A lower bound from overlapping impurity models for a C₂₀H₁₄ hydrocarbon with four hexagons in the Hubbard model

The molecule is C₂₀H₁₄, with the SMILES C=Cc1cc2ccc3cc(C=C)cc4ccc(c1)c2c34. Its 20 carbons, numbered in that order, have one π orbital each, and the 23 bonds are 1–2–…–12, 13–14–15–16–17–18, 19–20, 3–18, 5–19, 8–20, 10–13, 14–20 and 17–19. The Hamiltonian is H = −t Σ hᵢⱼ + U Σ nᵢ↑nᵢ↓, where hᵢⱼ = Σσ (c†ᵢσ cⱼσ + h.c.) hops along a bond. Here t = 1 and U = 2, so energies are in units of t.

We bound E₀, the lowest energy of this finite lattice model with 20 π electrons, by writing H as small impurity models plus free electrons.

Bounds are rounded outwards (lower ones down, upper ones up, after a tiny safety margin that can shift even round values). Gaps and their percentages come from the printed numbers.

The Hückel levels are ±2.555, ±2.140, ±1.802, ±1.753, ±1.364, ±1.247, ±1, ±0.783, ±0.586 and ±0.445, so 20 free electrons close a shell below a gap of 0.890. The best determinant found, which breaks spin symmetry with |n↑ − n↓| up to 0.29, gives −17.357 and a matrix-product state of bond dimension 320 gives E₀ ≤ −18.735. The difference, 1.378, serves as the correlation energy.

Let P be the spin-summed density matrix of free electrons at a temperature τ. For τ = 0.5, the best of seven tried for single atoms, the chemical potential is 0.00 and the occupations, each rounded from its full value, are 1.99, 1.97, 1.95, 1.94, 1.88, 1.85, 1.76, 1.65, 1.53, 1.42, 0.58, 0.47, 0.35, 0.24, 0.15, 0.12, 0.06, 0.05, 0.03 and 0.01. In P, atom i is tied to just one other orbital, its bath fᵢ ∝ Σ Pᵢⱼcⱼ over j ≠ i. Since 2n↑n↓ = (n − 1)² + (n − 1), we take from H, for each atom, the two-orbital piece (nᵢ − 1)² − vΣσ(c†ᵢσfᵢσ + h.c.), with fᵢ normalized. What remains has no interaction, and the lowest energies of all the parts add up to a lower bound, although the fᵢ overlap. A piece's lowest energy is 0.5 − √(0.25 + 4v²). Below, fᵢ is row i of 100P, rounded and without its smallest entries, for the first of the equivalent atoms; v is tuned; and the slack is the piece's mean in the symmetry-averaged trial state less its bound.

atoms | fᵢ ∝ | v | energy ≥ | slack
1, 12 | 67c₂ − 10c₄ − 10c₁₈ + 3c₁₉ | 0.32 | −0.3122 | 0.037
2, 11 | 67c₁ + 47c₃ − 5c₅ − 5c₁₇ | 0.6 | −0.8001 | 0.047
3, 10 | 52c₄ + 52c₁₈ + 47c₂ − 12c₁₉ − 6c₆ − 6c₁₆ + 3c₈ + 3c₁₄ | 0.54 | −0.6902 | 0.068
4, 9, 13, 18 | 52c₃ + 52c₅ − 13c₁₇ − 10c₁ − 8c₇ + 4c₁₅ − 4c₂₀ + 3c₉ | 0.37 | −0.3931 | 0.084
5, 8, 14, 17 | 52c₄ + 50c₆ + 47c₁₉ − 13c₁₈ − 12c₈ − 5c₂ − 4c₁₄ + 3c₁₀ − 3c₁₆ | 0.58 | −0.7632 | 0.064
6, 7, 15, 16 | 60c₇ + 50c₅ − 14c₂₀ − 8c₉ − 6c₃ + 4c₁₃ + 3c₁₅ − 3c₁₇ | 0.45 | −0.5296 | 0.062
19, 20 | 49c₂₀ + 47c₅ + 47c₁₇ − 14c₇ − 14c₁₅ − 12c₃ − 4c₉ − 4c₁₃ + 3c₁ | 0.57 | −0.7449 | 0.060

The 20 pieces add up to at least −11.8384. H's one-body matrix less theirs has eigenvalues e = ±1.3300, ±0.9916, ±0.6981, ±0.5772, ±0.2616, ±0.2478, ±0.1044, ±0.0526 and ±0.0002 (twice), and the remainder is Σ e(n − 1) over those orbitals. With 20 electrons Σ e(n − 1) is at least −8.528, so E₀ ≥ −8.528 − 11.8384 = −20.3664. The 20 pieces' slacks add up to 1.264, which is 77% of the 1.6314 between this and the upper bound. The pieces take so much hopping that the gap at the Fermi level shrinks from 0.890 to almost nothing in the remainder.

With P unrounded, τ sets how far the baths reach. A piece can also be a bond with its baths (orthogonalized to it and each other), any one-body terms and tuned shares of U. Each bound is found and verified in about 0.1 s for atoms and 0.8 s for bonds, and gaps are shares of the correlation energy.

τ | neighbours' share of Σ Pᵢⱼ², i ≠ j | E₀ ≥ from 20 atoms | gap | E₀ ≥ from 23 bonds | gap
0.1 | 86% | −21.112 | 172% | −19.595 | 62%
0.2 | 88% | −20.851 | 154% | −19.515 | 57%
0.3 | 91% | −20.564 | 133% | −19.476 | 54%
0.5 | 95% | −20.351 | 117% | −19.401 | 48%
0.7 | 97% | −20.442 | 124% | −19.368 | 46%
1 | 99% | −20.712 | 143% | −19.419 | 50%
2 | 99.9% | −21.214 | 180% | −19.643 | 66%

At τ = 0.7, the 34 connected triples with their baths (up to six orbitals, 31 s) give E₀ ≥ −19.093, a gap of 26%. Without baths, the bounds and gaps are −27.352 (625%) for atoms, −24.625 (427%) for bonds, −22.046 (240%) for triples and −20.473 (126%) for connected sets of four. At best, −19.093 ≤ E₀ ≤ −18.735. At other U, the best of those temperatures give:

U | best determinant | E₀ ≤ | τ | E₀ ≥ from atoms | gap | τ | E₀ ≥ from bonds | gap
1 | −22.351 | −22.688 | 0.3 | −23.307 | 184% | 0.1 | −22.912 | 66%
4 | −10.568 | −12.873 | 1 | −15.891 | 131% | 1 | −13.975 | 48%
8 | −5.621 | −7.256 | 2 | −10.327 | 188% | 2 | −8.272 | 62%